Density-matrix conditions for a wheel with 6 spokes in the Hubbard model

The seven sites have one orbital each, and the 12 bonds are 1–2–…–7, 1–6, 1–7, 2–7, 3–7, 4–7 and 5–7. The Hamiltonian is H = −t Σ hᵢⱼ + U Σ nᵢ↑nᵢ↓, where hᵢⱼ = Σσ (c†ᵢσ cⱼσ + h.c.) hops along a bond. Here t = 1 and U = 4, so energies are in units of t.

We bound E₀, the lowest energy of this finite lattice model with four electrons and any spin, by minimizing ⟨H⟩ under conditions that every two-electron density matrix obeys. The dual solutions are verified in interval arithmetic.

Bounds are rounded outwards (lower ones down, upper ones up). Gaps, gains and their percentages come from the printed numbers.

The one-electron levels are −3.646, −1 (twice), 1 (twice), 1.646 and 2, so four free electrons leave an open shell, with two in the two orbitals at −1. The best determinant found, with Sᶻ = 1, gives E₀ ≤ −7.725 and a Lanczos vector of spin 1 over 441 determinants gives E₀ ≤ −8.114, a correlation energy of 0.389.

Averaged over spin rotations and the 12 permutations of the sites that preserve H, the one- and two-electron density matrices have 86 distinct entries, which fix ⟨H⟩ and are tied by ⟨Σnᵢ⟩ = 4 and ⟨c†c(Σnᵢ − 4)⟩ = 0. Condition D asks for ⟨A†A⟩ ≥ 0 for every combination A of products cc, which gives blocks of 28 singlet and 21 triplet pairs. Alone, it lets all 6 electron pairs take the ground state of two electrons with the one-body terms divided by 3. That energy is at least −2.1378 for a singlet and −1.5486 for a triplet, so E₀ ≥ 6×(−2.1378) = −12.8268. This puts 3.76 electrons in one orbital.

Q does the same for c†c†, and G for c†c less a constant, with 49 charge and 49 spin operators. T1 and T2 ask for ⟨A†A + AA†⟩ ≥ 0 with A made of ccc or of c†cc, in which three-electron terms cancel; T2 has 343 spin-½ and 147 spin-3/2 operators. Symmetry splits the blocks further.

conditions | largest block | seconds | E₀ ≥ | gap/correlation energy
DQ | 11 | 0.06 | −8.649 | 138%
DG | 15 | 0.1 | −8.275 | 41%
DQG | 15 | 0.1 | −8.258 | 37%
DQG + T1 | 30 | 0.2 | −8.245 | 34%
DQG + T2 terms within a bond | 24 | 0.2 | −8.258 | 37%
DQG + T2 terms on any two sites | 39 | 0.2 | −8.251 | 35%
DQG + T1 + T2 | 93 | 1.3 | −8.151 | 9.5%

The optima found violate the missing conditions by these lowest eigenvalues, for A with a unit vector of coefficients over distinct products of spin orbitals.

optimum | Q (singlet, triplet) | G (charge, spin) | T1 (spin ½, 3/2) | T2 (spin ½, 3/2)
D | −0.91, −0.91 | −0.24, −3.8 | −0.95, −0.95 | −3.8, −3.8
DQ | imposed | −0.077, −0.060 | −0.051, −0.016 | −0.12, −0.10
DG | −0.040, ≥ 0 | imposed | −0.047, ≥ 0 | −0.080, −0.010
DQG | imposed | imposed | −0.0093, ≥ 0 | −0.027, −0.011
DQG + T1 | imposed | imposed | imposed | −0.019, −0.010

A most violated T2 operator at the DQG optimum has 1%, 48% and 51% of its weight on one, two and three sites. Of the 0.107 that T1 and T2 gain together, T1 alone brings 12% and T2 within bonds 0%. Taking one block out of DQG lowers its unrounded bound by 0.695 for D's singlets, 0.225 for G's spin block, 0.046 for G's charge block, 0.016 for Q's singlets and 0.013 for D's triplets, and by under 0.001 for Q's triplets. Some of the uncertified optimal moments compare with the symmetry-averaged trial state's as follows.

moment | DQ | DQG | all five | trial state
⟨n₁⟩ | 0.567 | 0.568 | 0.567 | 0.567
⟨n₇⟩ | 0.597 | 0.594 | 0.598 | 0.597
⟨n₁↑n₁↓⟩ | 0.007 | 0.018 | 0.023 | 0.025
⟨n₇↑n₇↓⟩ | 0.025 | 0.048 | 0.054 | 0.055
⟨h₁₂⟩ | 0.768 | 0.769 | 0.769 | 0.772
⟨h₁₇⟩ | 0.719 | 0.713 | 0.718 | 0.716
⟨S₁·S₂⟩ | −0.065 | −0.044 | −0.045 | −0.039
⟨S₁·S₇⟩ | −0.099 | −0.079 | −0.074 | −0.073
natural occupation 1 | 1.968 | 1.939 | 1.944 | 1.935
natural occupation 2 | 0.956 | 0.980 | 0.981 | 0.993
natural occupation 3 | 0.956 | 0.980 | 0.981 | 0.993
natural occupation 4 | 0.032 | 0.028 | 0.026 | 0.022

As U varies, the first three rungs give these lower bounds.

U | best determinant | trial spin | E₀ ≤ | DQ | DG | DQG | last gap/correlation energy
−4 | −12.337 | 0 | −13.361 | −26.472 | −13.463 | −13.463 | 10%
1 | −8.888 | 1 | −8.917 | −9.003 | −8.936 | −8.934 | 59%
2 | −8.491 | 1 | −8.602 | −8.837 | −8.661 | −8.655 | 48%
4 | −7.725 | 1 | −8.114 | −8.649 | −8.275 | −8.258 | 37%
8 | −6.443 | 1 | −7.515 | −8.476 | −7.854 | −7.819 | 28%
16 | −5.244 | 1 | −6.974 | −8.347 | −7.509 | −7.462 | 28%